Sums of squares for the XXZ chain in a transverse field

Each site n ∈ ℤ has a spin ½, with Pauli matrices Xₙ, Yₙ, Zₙ, and

H = Σₙ [YₙYₙ₊₁ + ZₙZₙ₊₁ + 1.5 XₙXₙ₊₁ − 0.5 Zₙ].

Bound the ground-state energy per site, e, by writing H as a constant plus squares.

Bounds are rounded outwards (lower ones down, upper ones up), but values after ≈ are rounded to the nearest. Gaps come from the printed numbers.

Term by term, e ≥ −4. Anticommuting terms do better: (Y₁Y₂ + 1.5X₂X₃ − 0.5Z₂)² = 3.5, which leaves Z₁Z₂, so e ≥ −√3.5 − 1 ≥ −2.871.

A square A†A has a nonnegative mean, and a Pauli string's lies in [−1, 1]. Write ≃ for equality once summed over translates.
A = 1 − 9Z₂ − 5Z₃ − 5iX₁Y₂ + 3iY₁X₂ has A†A = 141 − 18Z₂ − 10Z₃ + 90X₁X₂ + 54Y₁Y₂ − 30Z₁Z₂ + 90Z₂Z₃ ≃ 141 − 28Z₁ + 90X₁X₂ + 54Y₁Y₂ + 60Z₁Z₂.
The summand of H is then ≃ (1/60) A†A − 47/20 − (1/30) Z₁ + (1/10) Y₁Y₂, so e ≥ −47/20 − 1/30 − 1/10 = −149/60 ≈ −2.4833.

A better choice:
B = 1 − 4Z₁ − 11Z₂ − 2Z₅ − 4iX₁Y₂ + 5iX₂Y₃ − 4iY₂X₃ has B†B = 199 − 8Z₁ − 22Z₂ − 4Z₅ + 88X₁X₂ − 32Y₁Y₂ + 88Z₁Z₂ + 88X₂X₃ + 110Y₂Y₃ − 40Z₂Z₃ + 32X₁X₃ + 44Z₂Z₅ + 16Z₁Z₅ ≃ 199 − 34Z₁ + 176X₁X₂ + 78Y₁Y₂ + 48Z₁Z₂ + 32X₁X₃ + 44Z₁Z₄ + 16Z₁Z₅.
C = 2 + 3Z₁ − 12Z₃ − 8Z₄ − 3Z₅ − 4iX₁Y₂ − 6iX₂Y₃ + 5iY₂X₃ has C†C = 307 + 12Z₁ − 48Z₃ − 32Z₄ − 12Z₅ + 24Y₁Y₂ + 144X₂X₃ + 120Y₂Y₃ − 60Z₂Z₃ + 192Z₃Z₄ + 48Z₄Z₅ − 40X₁X₃ − 72Z₁Z₃ + 72Z₃Z₅ − 48Z₁Z₄ − 18Z₁Z₅ ≃ 307 − 80Z₁ + 144X₁X₂ + 144Y₁Y₂ + 180Z₁Z₂ − 40X₁X₃ − 48Z₁Z₄ − 18Z₁Z₅.
The summand of H is then ≃ 0.00505 B†B + 0.00421 C†C − 2.29742 + 0.0085 Z₁ + 0.00496 X₁X₂ − 0.00014 Y₁Y₂ − 0.0002 Z₁Z₂ + 0.0068 X₁X₃ − 0.02012 Z₁Z₄ − 0.00502 Z₁Z₅, so e ≥ −2.34316, after subtracting the sizes of the leftover strings.

Matrix-product states of bond dimension χ give e ≤ −2.070 (χ = 2), −2.103 (χ = 4) and −2.107 (χ = 8 to 32). From its unrounded means, the best has ⟨B†B⟩ = 19 and ⟨C†C⟩ = 21.8. With their weights these contribute 0.096 + 0.092 = 0.188 to its excess of about 0.236 over −2.34316, and the leftover strings the rest. The best product state found has −1.525, which puts the correlation energy at about 0.582. Gaps to −2.107 below are fractions of that.

A semidefinite program finds the best squares built from all strings, of limited length, in a window of sites, with leftover terms of H bounded by their size:

most factors | most sites spanned | window | strings | e ≥ | gap | time
1 | 1 | 4 | 13 | −3.50001 | 239% | 0.01 s
1 | 1 | 12 | 37 | −3.50001 | 239% | 0.02 s
2 | 2 | 4 | 40 | −2.352 | 42% | 0.02 s
2 | 2 | 10 | 112 | −2.173 | 11% | 0.09 s
2 | 3 | 6 | 100 | −2.215 | 19% | 0.08 s
3 | 3 | 4 | 112 | −2.352 | 42% | 0.07 s
3 | 3 | 6 | 208 | −2.202 | 16% | 0.8 s
2 | 3 | 10 | 184 | −2.165 | 10% | 0.5 s
3 | 3 | 8 | 304 | −2.164 | 9.8% | 3 s
3 | 4 | 6 | 397 | −2.202 | 16% | 2 s

So −2.164 ≤ e ≤ −2.107. The lower bound comes from the row (3, 3, 8), by a separate certificate that is not printed. The row (2, 3, 10) falls from −2.165 to −2.176 when the squares may not use Yₙ anywhere, −2.172 without Zₙ, −2.171 without ZₙXₙ₊₁, −2.171 without XₙZₙ₊₁, −2.171 without XₙYₙ₊₁, −2.171 without YₙXₙ₊₁, −2.171 without Xₙ and −2.166 without XₙXₙ₊₁. Other strings, which it uses no more than these, were not tested.

uncertified mean | best row's optimum | trial state
YₙYₙ₊₁ | −0.553 | −0.521
ZₙZₙ₊₁ | −0.542 | −0.513
XₙXₙ₊₁ | −0.696 | −0.697
Zₙ | 0.049 | 0.057
XₙXₙ₊₂ | 0.420 | 0.428
ZₙZₙ₊₃ | −0.155 | −0.110
ZₙZₙ₊₄ | 0.090 | 0.060